The first gap of a non-separable three-dimensional optical lattice, without searching the zone

An atom in the infinite continuum has H = −(∂x² + 0.75∂y² + 1.5∂z²) + V, of period 2π in each coordinate, with

V = −2 C₁ − 1.5 C₂ − 2 C₃ + C₄ − 2.5 C₅ − 1.5 C₆
C₁ = cos x
C₂ = cos y
C₃ = cos z
C₄ = cos 2y
C₅ = cos 2z
C₆ = cos x cos y cos 2z

All quantities are dimensionless, and Eₙ(k) is the nth Bloch level. Bound Δ = min E₂(k) − max E₁(k).

Bounds are rounded outwards (lower ones down, upper ones up). Percentages and bounds on Δ come from the printed numbers.

First compare with separable potentials. For factors in [−1, 1], a product falls short of 1 by at most the sum of their shortfalls, and is at most the mean of their squares. Both bounds are exact at the origin:

−2 + cos x + cos y + cos 2z ≤ C₆ ≤ 1/2 + (1/6) cos 2x + (1/6) cos 2y + (1/6) cos 4z
V ≥ V₋ = −0.75 − 2 cos x − 0.25 cos 2x − 1.5 cos y + 0.75 cos 2y − 2 cos z − 2.5 cos 2z − 0.25 cos 4z
V ≤ V₊ = 3 − 3.5 cos x − 3 cos y + cos 2y − 2 cos z − 4 cos 2z

Their bands are sums of one-dimensional bands, whose edges are periodic or antiperiodic levels. Leaving out the constants:

axis | V₋: band 1 starts above | V₋: band 2 starts above | V₊: band 1 ends below
x | −1.157 | 0.668 | −2.242
y | −0.646 | 0.117 | −1.617
z | −1.903 | 1.174 | −2.711

So E₁ ≤ 3 − 2.242 − 1.617 − 2.711 = −3.57 and, exciting along y, E₂ ≥ −0.75 − 1.157 + 0.117 − 1.903 = −3.693. These bounds overlap, so they don't decide whether there is a gap.

Next put walls at x, y, z = ±π. Every Bloch state is allowed by free (Neumann) walls, and every state within hard (Dirichlet) walls obeys any Bloch condition. So at all k, E₂ is at least the second free level N₂, and E₁ at most the first hard level D₁. The box's states separate by parity. Term by term V ≥ −(2×1 + 1.5×1 + 2×1 + 1×1 + 2.5×1 + 1.5×1) = −10.5, and subdividing the cell proves V ≥ v = −8.63.

The factor cosⁿ(x/2) vanishes on the walls, and has ⟨−∂x²⟩ = n²/(8n − 4) and ⟨cos hx⟩ = n!²/[(n − h)!(n + h)!]. The product with n = 4, 2 and 7 has kinetic energy 4/7 + 1/4 + 147/104, and ⟨C₁⟩ = 4/5, ⟨C₂⟩ = 2/3, ⟨C₃⟩ = 7/8, ⟨C₄⟩ = 1/6, ⟨C₅⟩ = 7/12 and ⟨C₆⟩ = 14/45. So D₁ ≤ −3.873, which with the bound from V₋ gives Δ ≥ 0.18.

N₂ is the least of the second all-even free level and the other parities' lowest ones.

In large bases of sines and cosines, Ritz's method and a Schur complement, with V ≥ −8.63 on the omitted functions, give:

walls | first function | its energy | lowest level | second level
free | 1 | 0 | [−3.961, −3.960] | [−1.707, −1.706]
free | sin(z/2) | 1.375 | [−0.719, −0.718] | –
free | sin(y/2) | 0.9375 | [−3.08751, −3.08743] | –
free | sin(x/2) | 1.25 | [−2.048, −2.047] | –
free | sin(y/2) sin(z/2) | 2.3125 | [0.040, 0.041] | –
free | sin(x/2) sin(z/2) | 2.625 | [1.067, 1.068] | –
free | sin(x/2) sin(y/2) | 2.1875 | [−1.339, −1.338] | –
free | sin(x/2) sin(y/2) sin(z/2) | 3.5625 | [1.736, 1.737] | –
hard | cos(x/2) cos(y/2) cos(z/2) | −1.9375 | [−3.95087, −3.95067] | –

So N₂ ≥ −3.08751, from the sin(y/2) level, D₁ ≤ −3.95067, and Δ ≥ 0.86316. Conversely, E₂ ≤ −3.08743 at k = (0, 1/2, 0) and E₁ ≥ −3.95087 at (1/2, 1/2, 1/2), so Δ ≤ 0.86344. Reflected in the walls, a box's states are Bloch states, and here the walls lose nothing within the precision. Smaller bases, with at least one function for each level, fall short of that upper bound on Δ as follows.

kinetic energy up to | free functions | N₂ ≥ | D₁ ≤ | Δ ≥ | relative shortfall | time
1 | 11 | −7.90 | −1.93 | −5.97 | 791% | 32 ms
2.5 | 31 | −6.86 | −1.96 | −4.90 | 667% | 0.1 s
5 | 70 | −4.37 | −3.34 | −1.03 | 219% | 61 ms
10 | 176 | −3.20 | −3.83 | 0.63 | 27% | 74 ms
20 | 451 | −3.091 | −3.937 | 0.846 | 2.0% | 0.2 s
40 | 1194 | −3.08753 | −3.95067 | 0.86314 | 0.035% | 0.7 s

Moving one pair of walls to 0 and 2π gives N₂ ≥ −3.958 and D₁ ≤ −2.034 for x; N₂ ≥ −3.957 and D₁ ≤ −3.078 for y; N₂ ≥ −3.958 and D₁ ≤ −0.708 for z. Each of these fails to separate the bands.